Choosing N-representability conditions beyond P, Q and G: the valence electrons of CaSi⁻ at 3.30 Å

CaSi⁻, with its nuclei 3.30 Å apart along z. We keep 7 electrons in 8 localized ROHF/def2-SVP orbitals of the doublet, and freeze the other 28. Filled in the mean field: 1 = s(Si), 2 = px(Si), 3 = s(Ca). Half filled: 4 = py(Si). Empty: 5 = pz(Si), 6 = py(Ca), 7 = px(Ca), 8 = pz(Ca).

H = Σ h_pq E_pq + ½ Σ (pq|rs)(E_pq E_rs − δ_qr E_ps), where E_pq = a_p†a_q + b_p†b_q, and a and b annihilate up and down electrons. Our bounds are for this finite model, defined by these rounded integrals, with h_pq = h_qp, (pq|rs) = (qp|rs) = (rs|pq) and all others zero. Repulsion integrals under 6 were replaced by their mean field. All energies are in millihartree.
h11 = −1890, h22 = −1489, h33 = −975, h44 = −1513, h55 = −1556, h66 = −898, h77 = −911, h88 = −974, h13 = −85, h15 = 87, h18 = 136, h27 = 129, h35 = 167, h38 = −160, h46 = 94, h58 = 49
(11|11) = 390, (11|22) = 327, (11|33) = 142, (11|44) = 338, (11|55) = 367, (11|66) = 154, (11|77) = 162, (11|88) = 187, (22|22) = 310, (22|33) = 144, (22|44) = 284, (22|55) = 301, (22|66) = 153, (22|77) = 166, (22|88) = 182, (33|33) = 203, (33|44) = 141, (33|55) = 144, (33|66) = 209, (33|77) = 206, (33|88) = 205, (44|44) = 327, (44|55) = 310, (44|66) = 156, (44|77) = 155, (44|88) = 180, (55|55) = 374, (55|66) = 155, (55|77) = 161, (55|88) = 186, (66|66) = 236, (66|77) = 206, (66|88) = 206, (77|77) = 231, (77|88) = 205, (88|88) = 228
(12|12) = 65, (14|14) = 70, (15|15) = 81, (17|17) = 7, (18|18) = 15, (24|24) = 17, (25|25) = 17, (27|27) = 19, (28|28) = 9, (35|35) = 13, (36|36) = 45, (37|37) = 42, (38|38) = 40, (45|45) = 18, (46|46) = 12, (48|48) = 7, (67|67) = 14, (68|68) = 15, (78|78) = 15
(11|13) = 13, (11|15) = −7, (11|18) = −48, (11|27) = −49, (11|35) = −46, (11|38) = 33, (11|46) = −38, (11|58) = 8, (22|13) = 13, (22|15) = −13, (22|18) = −31, (22|27) = −38, (22|35) = −33, (22|38) = 34, (22|46) = −24, (33|15) = −22, (33|18) = 8, (33|27) = 16, (33|35) = 11, (33|38) = −8, (33|46) = 12, (44|13) = 12, (44|15) = −10, (44|18) = −34, (44|27) = −35, (44|35) = −36, (44|38) = 33, (44|46) = −33, (44|58) = 6, (55|13) = 12, (55|18) = −41, (55|27) = −40, (55|35) = −47, (55|38) = 32, (55|46) = −31, (55|58) = 8, (66|15) = −21, (66|18) = 6, (66|27) = 14, (66|35) = 11, (66|46) = 15, (77|15) = −20, (77|27) = 17, (77|35) = 10, (77|46) = 9, (88|13) = 8, (88|15) = −32, (88|27) = 9, (88|46) = 7
(12|17) = −20, (12|23) = 7, (12|37) = 9, (12|78) = 12, (13|15) = −17, (13|38) = 8, (14|16) = −16, (14|34) = 6, (14|36) = 9, (14|68) = 11, (15|27) = −8, (15|38) = −7, (15|46) = −7, (15|58) = −9, (18|27) = 13, (18|35) = 8, (18|46) = 11, (23|37) = 10, (23|78) = 6, (27|35) = 11, (27|46) = 12, (28|37) = 10, (28|78) = 6, (34|36) = 8, (35|38) = −9, (35|46) = 8, (36|48) = 8, (36|56) = 11, (36|68) = 8, (37|57) = 11, (37|78) = 7

How cheaply can we bound the energy E of the lowest doublet to within 1.5? The variational 2-RDM (two-electron reduced density matrix) lower bound, or bootstrap, is a semidefinite program. Its unknowns are the one- and two-body moments (expectation values), and it minimizes ⟨H⟩ under conditions that the true state meets. The moments that it finds, the minimizer, need not be those of any state. They can be taken real, and averaged over spin rotations and the changes of orbitals' signs that leave H unchanged. For an open shell, averaging over rotations makes the program smaller but the bound weaker. We start with the sum rules ⟨N⟩ = 7, ⟨E_pq N⟩ = 7⟨E_pq⟩ and ⟨S²⟩ = ¾, and with ⟨O†O⟩ ≥ 0 for every O that removes two electrons (the P condition), adds two (Q) or moves one (G). At each step we try further conditions, going on to larger ones, up to a limit, if none gains much. We shortlist them by their results, and from that list keep the cheapest that meets the target, or else the cheapest that gains at least two thirds as much as the best.

For orbital 1, say, α1 = a1†a1, β1 = b1†b1, α1′ = 1 − α1, n1 = E11, m1 = 2 − n1, q1 = n1 − 1, S1 is its spin, and z1, s1 and d1 project on zero, single and double occupation. A configuration lists the number of electrons in each orbital. The upper bound comes from a trial state, here the lowest doublet eigenvector, at −5609.47. Its main configurations, with their weights rounded down, are 20212000 40.6%, 20211001 26.7%, 22210000 22.8%, 20210002 1.6%, 21111010 0.81%, 20012200 0.69%. Numbers are computed in floating point unless they are called proved. Proved bounds are rounded outwards. Unproved energies and gains can be off by 1 in their last digit, as we round them so that they add up. Working uses the printed numbers, an expectation value given without working uses the unrounded moments, and a 0 may be a small number rounded.

Step 1. P, Q and G give −5645.64, which leaves a gap of 36.17. We show a few of the moments, rounded, in units of 10⁻³. We mostly pick ones that differ a lot from the trial state's, or that a test below depends on.
moment | meaning | trial state | minimizer
q2 | excess electrons in px(Si) | −473 | −124
s2 | px(Si) singly occupied | 22 | 462
S2·S3 | spin correlation of px(Si) and s(Ca) | −3 | −88
S2·S4 | spin correlation of px(Si) and py(Si) | 3 | 187
S3·S4 | spin correlation of s(Ca) and py(Si) | −3 | −167
E53 | an electron from s(Ca) to pz(Si) | −62 | −164
E51² | a pair from s(Si) to pz(Si) | 0 | −90
Against the trial state, the minimizer changes the terms of H that move no electrons by −0.6. Among the others, it saves most on moving an electron from s(Ca) to pz(Si) (−10.3), then a pair from s(Si) to pz(Si) (−7.3), then an electron from px(Si) to px(Ca) (−5.3).

Erdahl's T1 condition is ⟨O†O + OO†⟩ ≥ 0 for any sum O of products of three annihilators. The three-body terms cancel. T2 is like T1, but for products of a creator followed by two annihilators. The negative eigenvalues of the whole T1 matrix, over spin orbitals, add up to −1805 in those units, with most weight on products of the orbitals 346 (9%), 245 (7%), 347 (7%) and 356 (4%). Those of T2 add up to −8239, led by 3†34 (3%), 2†24 (2%), 2†36 (2%) and 4†37 (2%).

To find the numbered tests, we scan thousands of simple inequalities at the minimizer, and pick a few that it breaks, favouring short ones with a large estimated gain. For contrast, we sometimes add one that it meets.

(1) The spin of py(Si) can couple to px(Si) only while that holds one electron, and S2·S4 is −¾ in a singlet and ¼ in a triplet. So S2·S4 ≤ ¼ s2.
⟨¼ s2 − S2·S4⟩ = ¼(462) − 187 = −71.5, which is impossible. The trial state gives 2.7.

(2) While s(Ca) holds one electron, the other orbitals have spin 0 or 1, to make ½ in all. Then S3·S = ½(S² + S3² − (S − S3)²) is ¾ or −¼. So S3·S ≥ −¼ s3.
⟨S3·S⟩ = ⟨¾ s3 + S1·S3 + S2·S3 + S3·S4 + S3·S5 + S3·S6 + S3·S7 + S3·S8⟩ = ¾(151) + 0 + (−88) + (−167) + (−77) + 12 + 13 + 9 ≈ −185
⟨¼ s3 + S3·S⟩ = ¼(151) + (−185) ≈ −147, which is impossible. The trial state gives 4.2.

Braces limit O to some orbitals. Three sets in braces give the orbitals for each of O's three factors. Doublet or quartet limits O to that spin. We can ask that a few orbitals have a positive reduced density matrix, with only the electron numbers and spins that the other orbitals can complete. Its higher moments are new unknowns, shared with any other condition on those orbitals.
A condition's cost is its number of Lagrange multipliers: one for an equation or inequality, and r(r + 1)/2 for each spin block with r rows, which makes 6304 for P, Q and G. Its least eigenvalue is that of its matrix at the current minimizer, in the moments' units, with a row for each distinct product of operators. Its gain is the rise in the bound when we add it and solve again. A density matrix has a row for each allowed state. Higher moments are chosen to make the least eigenvalue as large as possible, even where kept conditions share them.
To search for good orbitals for a type of condition, we estimate the gains of many choices, solve with up to three of the most promising, and list the best. Other candidates may just take the orbitals of a numbered test. In all we solve with 14 conditions, and list 9.
condition | cost | least eigenvalue | gain
(1) alone | 1 | – | 0.31
(2) alone | 1 | – | 2.49
(2) for every choice of orbitals | 8 | – | 5.90
T2 on {3,4} | 39 | −35 | 0.36
(1) for every choice of orbitals | 56 | – | 0.44
density matrix of {1,5,8} | 105 | −1.1 | 1.48
T1 on {2,4,5,8} | 220 | −83 | 0.92
quartet T2 on {3,4,5,6} | 300 | −54 | 1.82
T1 on {4,6}{5,6,8}{1,2,3,4} | 1014 | −87 | 1.73
We keep (2) for every choice of orbitals, and the gap falls to 30.27.

Step 2. The unit is now 10⁻⁴.
moment | meaning | trial state | minimizer
s4 | py(Si) singly occupied | 9916 | 7210
z1 | s(Si) empty | 50 | 261
S1·S8 | spin correlation of s(Si) and pz(Ca) | −19 | −61
S2·S4 | spin correlation of px(Si) and py(Si) | 27 | 1311
E53 | an electron from s(Ca) to pz(Si) | −623 | −2034

The negative eigenvalues of T1 add up to −14052, led by 245 (10%), 356 (4%), 346 (4%) and 358 (4%). Those of T2 add up to −73196, led by 2†24 (3%), 2†36 (2%), 3†34 (2%) and 7†27 (2%).

(3) An odd number of electrons in pz(Ca) leaves a net spin. With Y = n8 − 1 and T = 2 S1 + S8, Y + 2Tz is odd, so its square is at least 1, and averaging over rotations gives 3Y² + 4T² ≥ 3.
⟨Y²⟩ = ⟨1 − n8 + 2 d8⟩ = 10000 − 3490 + 2(340) = 7190
⟨T²⟩ = ⟨3 s1 + ¾ s8 + 4 S1·S8⟩ = 3(47) + ¾(2811) + 4(−61) ≈ 2005
⟨3Y² + 4T² − 3⟩ = 3(7190) + 4(2005) − 30000 = −410, which is impossible. The trial state gives 453. Mixing in 410/863 ≈ 48% of the trial state would repair it, so alone it can close at most that much of the gap.

(4) W = 2 S1·S8 + S1·S3 vanishes unless s(Si) has an unpaired electron. If only orbital 8 has one too, W ≥ −3/2, and if only 3 has, W ≥ −¾. If both have, W is ¾ in the quartet and −¾ ± ½√3 in the doublets. So, rounding down, W ≥ −(13/8) s1.
⟨(13/8) s1 + 2 S1·S8 + S1·S3⟩ = (13/8)(47) + 2(−61) + (−35) ≈ −81, which is impossible. The trial state gives 55. So alone it can close at most 81/136 ≈ 60% of the gap.

(5) X = n6 + n7 + n8 − m3, the electrons in s(Ca), py(Ca), px(Ca) and pz(Ca) less 2, takes integer values, so X² ≥ X.
⟨X⟩ = ⟨n6 + n7 + n8 − m3⟩ = 1339 + 1129 + 3490 − 2782 = 3176
⟨X²⟩ = ⟨m3 + n6 + n7 + n8 + 2 z3 + 2 d6 + 2 d7 + 2 d8 − 2 m3n6 − 2 m3n7 − 2 m3n8 + 2 n6n7 + 2 n6n8 + 2 n7n8⟩ = 2782 + 1339 + 1129 + 3490 + 2(732) + 2(266) + 2(258) + 2(340) − 2(1840) − 2(1742) − 2(2053) + 2(578) + 2(414) + 2(373) = 3392
⟨½X(X − 1)⟩ = ½(3392) − ½(3176) = 108, so it holds. The trial state gives 308.

Occupation probabilities are only the diagonal of a density matrix: each pattern of up and down electrons on the orbitals gets a nonnegative probability.
We solve with 17 conditions, and list 11.
condition | cost | least eigenvalue | gain
(4) alone | 1 | – | 0.19
(2) alone | 1 | – | 0.00
(3) alone | 1 | – | 0.11
occupation probabilities of {1,5,8} | 36 | −1.1 | 0.11
(3) for every choice of orbitals | 56 | – | 0.13
quartet T2 on {3,4,5,8} | 300 | −337 | 1.05
T2 on {2,7}†{4,7}{2,4,6} | 308 | −1075 | 0.51
(4) for every choice of orbitals | 336 | – | 0.43
T1 on {2,3,4,5,8} | 875 | −877 | 0.80
density matrix of {1,3,5,8} | 944 | −5.7 | 6.28
T1 on {2,4,6}{2,4,8}{2,3,4,5} | 1039 | −992 | 0.86
The last addition has cut the gain of (2) from 2.49 to 0.00. We keep the density matrix of {1,3,5,8}, and the gap falls to 23.99.

Step 3. The unit is now 10⁻³.
moment | meaning | trial state | minimizer
q2 | excess electrons in px(Si) | −473 | −125
s4 | py(Si) singly occupied | 992 | 710
q2q4 | excess electrons in px(Si) times excess electrons in py(Si) | −3 | −240
S2·S4 | spin correlation of px(Si) and py(Si) | 3 | 135
E53 | an electron from s(Ca) to pz(Si) | −62 | −202

The negative eigenvalues of T1 add up to −1134, led by 245 (15%), 356 (6%), 244 (5%) and 248 (4%). Those of T2 add up to −5722, led by 2†24 (4%), 2†36 (3%), 3†34 (3%) and 7†27 (2%).

(6) This tests the amplitude for moving an electron from pz(Si) to pz(Ca) with the T1 operators u = a2b4a5, v = b2a4a5, w = a2b4a8 and x = b2a4a8, writing (u,v) for ⟨u†v + vu†⟩.
(u,u) = ⟨α2β4α5 + α2′β4′α5′⟩ = ⟨¼ + ¼ q2q4 + ¼ q2q5 + ¼ q4q5 − ⅓ S2·S4 + ⅓ S2·S5 − ⅓ S4·S5⟩ = 28
(v,v) = ⟨β2α4α5 + β2′α4′α5′⟩ = ⟨¼ + ¼ q2q4 + ¼ q2q5 + ¼ q4q5 − ⅓ S2·S4 − ⅓ S2·S5 + ⅓ S4·S5⟩ = 44
(w,w) = ⟨α2β4α8 + α2′β4′α8′⟩ = ⟨¼ − ¼ q2 − ¼ q4 + ¼ q2q4 + ¼ q2n8 + ¼ q4n8 − ⅓ S2·S4 + ⅓ S2·S8 − ⅓ S4·S8⟩ = 138
(x,x) = ⟨β2α4α8 + β2′α4′α8′⟩ = ⟨¼ − ¼ q2 − ¼ q4 + ¼ q2q4 + ¼ q2n8 + ¼ q4n8 − ⅓ S2·S4 − ⅓ S2·S8 + ⅓ S4·S8⟩ = 120
(u,v) = ⟨−a2†b4†b2a4⟩ = ⟨⅔ S2·S4⟩ = 90
(u,w) = ⟨−a8†a5 + a8†a5α2 + a8†a5β4⟩ = ⟨⅙ E85q2 + ⅓ E85q4 − ⅙ E25E82 + ⅙ E45E84⟩ = 70
(u,x) = 0
(v,w) = 0
(v,x) = ⟨−a8†a5 + a8†a5β2 + a8†a5α4⟩ = ⟨⅓ E85q2 + ⅙ E85q4 + ⅙ E25E82 − ⅙ E45E84⟩ = 76
(w,x) = ⟨−a2†b4†b2a4⟩ = ⟨⅔ S2·S4⟩ = 90
For O = 2u − 2v − w + x, (O,O) = 4(28) + 4(44) + 138 + 120 − 8(90) − 4(70) + 4(0) + 4(0) − 4(76) − 2(90) = −938, which is impossible. The trial state gives 115.

T2′ extends T2 by letting each of its two squares add its own single annihilators, on any of the same orbitals, to O.
We solve with 25 conditions, and list 12. From a long list like this one we also drop some at random, but never the best of all.
condition | cost | least eigenvalue | gain
(6) alone | 1 | – | 0.37
occupation probabilities of {2,4,7} | 36 | −0.12 | 0.01
T1 on {2,4}{5,8}{2,4,6} | 157 | −100 | 0.57
quartet T2 on {2,4,6,7} | 300 | −23 | 1.10
T1 on {2,3,4,5,8} | 875 | −96 | 0.72
density matrix of {2,4,6,7} | 944 | −3.1 | 3.33
density matrix of {2,4,5,8} | 944 | −2.5 | 1.42
T2′ on {2,4,6,7} | 2928 | −162 | 1.83
T1 on {2,3,4,5}{2,3,5,6}{2,4,5,6,7,8} | 4206 | −110 | 1.48
quartet T2 on {2,3,4,5,6,7,8}†{2,4,5,6,7}{3,4,5,6,7} | 5565 | −35 | 2.86
T2 on {2,3,4,6,7}†{2,3,4,6}{2,3,4,5,6,7} | 15365 | −146 | 2.71
all of T1 | 15792 | −114 | 5.32
We keep all of T1, and the gap falls to 18.67.

Step 4.
moment | meaning | trial state | minimizer
q5 | excess electrons in pz(Si) | 159 | −163
s2 | px(Si) singly occupied | 22 | 290
s4 | py(Si) singly occupied | 992 | 730
E53 | an electron from s(Ca) to pz(Si) | −62 | −189
E64 | an electron from py(Si) to py(Ca) | 19 | 172
Against the trial state, the minimizer changes the terms of H that move no electrons by +1.6. Among the others, it saves most on moving an electron from py(Si) to py(Ca) (−7.4), then an electron from s(Ca) to pz(Si) (−7.3), then an electron from px(Si) to px(Ca) (−6.4).

The negative eigenvalues of T2 add up to −1768, led by 7†27 (4%), 2†37 (4%), 6†46 (4%) and 3†34 (3%).

We solve with 6 conditions, and list 5.
condition | cost | least eigenvalue | gain
density matrix of {2,4,6,7} | 944 | −0.56 | 1.21
density matrices of {2,3,5,7} and {2,4,6,7} | 1888 | −0.56 | 1.65
T2 on {2,3,4,6,7}†{2,3,4,5}{2,3,4,6,7} | 14575 | −15 | 0.47
quartet T2 | 25200 | −21 | 3.51
T2′ on {2,3,5,6,7,8} | 30201 | −31 | 2.54
We keep quartet T2, and the gap falls to 15.16.

In one more step we solve with 7 conditions, but the one that we would keep narrows the gap by only 9%. We stop without it.

These four additions cost 41944, and fall short of the target. Leaving out each addition in turn would lose 0.35, 1.81, 2.21 and 3.51. For comparison, P, Q and G would leave 27.81 with all of T1 at a cost of 15792, or 6.94 with all of T2′ at a cost of 164856.

For the member of the multiplet with Sz = S, which S₊ annihilates, instead of the average over rotations, P, Q and G alone would cost 18200 and leave an energy gap of 23.49.

For the conditions that we kept, the Lagrange multipliers write H as a constant plus terms with nonnegative expectation values (a sum-of-squares certificate, too long to print). Rounding them and the trial state, checking in exact arithmetic and rounding the result outwards proves −5624.63 ≤ E ≤ −5609.46.
Evaluating the certificate in the trial state shows where the remaining gap is, rounded so as to add up: 0.96 in P, 0.73 in Q, 5.51 in G, 0.18 in (2) for every choice of orbitals, 0.91 in the density matrix of {1,3,5,8}, 2.83 in all of T1 and 4.04 in quartet T2.